A quantum dot of 14 unit cubes in three layers

Layer 1:
· · · ·
· · A B
C D E F
G · · ·

Layer 2:
· · H ·
· · I J
· · K L
· · · ·

Layer 3:
· · M ·
· · · ·
· · · N
· · · ·

Layers are stacked along z, with x to the right and y up the page. Bound the lowest eigenvalue λ of the continuum −∇² in the union of A to N, with ψ = 0 on its surface. Is the seven-point finite-difference eigenvalue a bound here?

Bounds are rounded outwards (lower ones down, upper ones up). Gaps come from the printed bounds.

Enlarging the dot lowers λ, so the enclosing 4×4×3 box gives λ ≥ π²(1/16 + 1/16 + 1/9) ≥ 2.330. The ball of the same volume 14, with a radius just under 1.4952, lies lower too (Faber–Krahn), so λ ≥ π²/1.4952² ≥ 4.414. Along a wall-to-wall chord of length ℓ, the kinetic energy is at least π²/ℓ² per unit probability. Summed over the axis-parallel chords through a point, 1/ℓ² is 1/16 + 1/9 + 1/4 = 61/144 in F; 1/16 + 1/4 + 1/4 = 9/16 in E; 1/9 + 1/4 + 1/4 = 11/18 in I, K and L; 1/4 + 1/4 + 1/4 = 3/4 in A, B and J; 1/16 + 1/4 + 1 = 21/16 in C; 1/9 + 1/4 + 1 = 49/36 in H; and no less in D, G, M and N. So λ ≥ 61π²/144 ≥ 4.180.

A plane section, which costs at least its own lowest level (certified separately), can replace two of the chords. Each cube then pays for its section and for the chord normal to it.

normal | sections and their lower bounds | a cheapest cube | λ ≥
x | AEHIKM 4.66; BFJLN 4.69; CG 12.33; D 19.73 | E: 4.66 + π²/16 | 5.27
y | CDEFKLN 4.48; ABIJ 4.93; HM 12.33; G 19.73 | K: 4.48 + π²/9 | 5.57
z | ABCDEFG, HIJKL 4.69; M, N 19.73 | F: 4.69 + π²/9 | 5.78

The inscribed 2×2×2 box ABEFIJKL gives λ ≤ 3π²/4 ≤ 7.403. A better trial state mixes the normalized ground states of four boxes, each extended by zero: u₁ on ABEFIJKL (2×2×2, level 7.403), u₂ on CDEF (4×1×1, level 20.36), u₃ on FLN (1×1×3, level 20.84) and u₄ on HIK (1×3×1, level 20.84). Where they overlap, (∫uᵢuⱼ, ∫∇uᵢ·∇uⱼ) is (0.216, 1.21) for u₁u₂; (0.291, 1.77) for u₁u₃ and u₁u₄; (0.0859, 0.996) for u₂u₃. These are rounded to the safe side, and ψ = 100u₁ + 3u₂ + 3u₃ + 3u₄ has ∫ψ² ≥ 10507.3462 and ∫|∇ψ|² ≤ 77456.288, so λ ≤ 7.372.

Hersch's method gives each shared face its own number p, and adds p∫ψ² over that face to the energy on one side and −p∫ψ² on the other, which changes nothing in total. Each cube then separates into intervals with these Robin coefficients at their ends (∞ at walls), and λ is at least the lowest cube's level. The table gives each interval's two coefficients and its ground state, with rounded constants and coordinates measured within the cube, and adds up the exact levels, each rounded down.

cube | x ends: ground state | y | z | level ≥
A | (∞, 0.1): sin(1.63x) | (−0.1, ∞): sin(1.50(1−y)) | (∞, −0.2): sin(1.43z) | 2.66 + 2.26 + 2.05 = 6.97
B | (−0.1, ∞): sin(1.50(1−x)) | (0, ∞): cos(πy/2) | (∞, −0.1): sin(1.50z) | 2.26 + 2.46 + 2.26 = 6.98
C | (∞, −3): sinh(2.98x) | (3.5, ∞): sin(2.52(1−y)) | (∞, ∞): sin(πz) | −8.91 + 6.34 + 9.86 = 7.29
D | (3, −3.5): cosh(3.50x + 1.3) | (∞, ∞): sin(πy) | (∞, ∞): sin(πz) | −12.26 + 9.86 + 9.86 = 7.46
E | (3.5, 0.1): sin(1.29x + 0.35) | (∞, 0.1): sin(1.63y) | (∞, 0.1): sin(1.63z) | 1.67 + 2.66 + 2.66 = 6.99
F | (−0.1, ∞): sin(1.50(1−x)) | (∞, 0): sin(πy/2) | (∞, −0.1): sin(1.50z) | 2.26 + 2.46 + 2.26 = 6.98
G | (∞, ∞): sin(πx) | (∞, −3.5): sinh(3.49y) | (∞, ∞): sin(πz) | 9.86 − 12.21 + 9.86 = 7.51
H | (∞, ∞): sin(πx) | (−3, ∞): sinh(2.98(1−y)) | (∞, 3.5): sin(2.52z) | 9.86 − 8.91 + 6.34 = 7.29
I | (∞, 0.2): sin(1.69x) | (0, 3): cos(1.19y) | (0.2, ∞): sin(1.69(1−z)) | 2.85 + 1.42 + 2.85 = 7.12
J | (−0.2, ∞): sin(1.43(1−x)) | (−0.1, ∞): sin(1.50(1−y)) | (0.1, ∞): sin(1.63(1−z)) | 2.05 + 2.26 + 2.66 = 6.97
K | (∞, −0.1): sin(1.50x) | (∞, 0): sin(πy/2) | (−0.1, ∞): sin(1.50(1−z)) | 2.26 + 2.46 + 2.26 = 6.98
L | (0.1, ∞): sin(1.63(1−x)) | (∞, 0.1): sin(1.63y) | (0.1, 3.5): sin(1.29(1−z) + 0.35) | 2.66 + 2.66 + 1.67 = 6.99
M | (∞, ∞): sin(πx) | (∞, ∞): sin(πy) | (−3.5, ∞): sinh(3.49(1−z)) | 9.86 + 9.86 − 12.21 = 7.51
N | (∞, ∞): sin(πx) | (∞, ∞): sin(πy) | (−3.5, ∞): sinh(3.49(1−z)) | 9.86 + 9.86 − 12.21 = 7.51

Hence λ ≥ 6.97, set by A and J, which beats the planes' 5.78. Subdividing tightens this. Each row below uses the optimal p on its grid for the lower bound, and Rayleigh–Ritz with piecewise triquadratic functions for the upper one. Graded parts grow as 1:3:5 from both ends.

parts per side | numbers p | functions | lower | upper | gap/upper | time
1 | 18 | 39 | 7.01 | 7.32 | 4.2% | 10 ms
2 equal | 240 | 559 | 7.09 | 7.24 | 2.1% | 50 ms
4 equal | 2304 | 5727 | 7.151 | 7.215 | 0.89% | 0.5 s
4 graded | 2304 | 5727 | 7.169 | 7.211 | 0.58% | 0.5 s
6 graded | 8208 | 20879 | 7.186 | 7.207 | 0.29% | 4.7 s

On a box, the seven-point Laplacian always underestimates λ. On this region it gives, in floating point:

spacing | inner points | eigenvalue | verdict
1/2 | 39 | 6.980 | too low
1/3 | 197 | 7.141 | too low
1/4 | 559 | 7.187 | inside the enclosure
1/6 | 2231 | 7.211 | too high
1/8 | 5727 | 7.215 | too high

It errs on both sides, so it is no bound of either kind.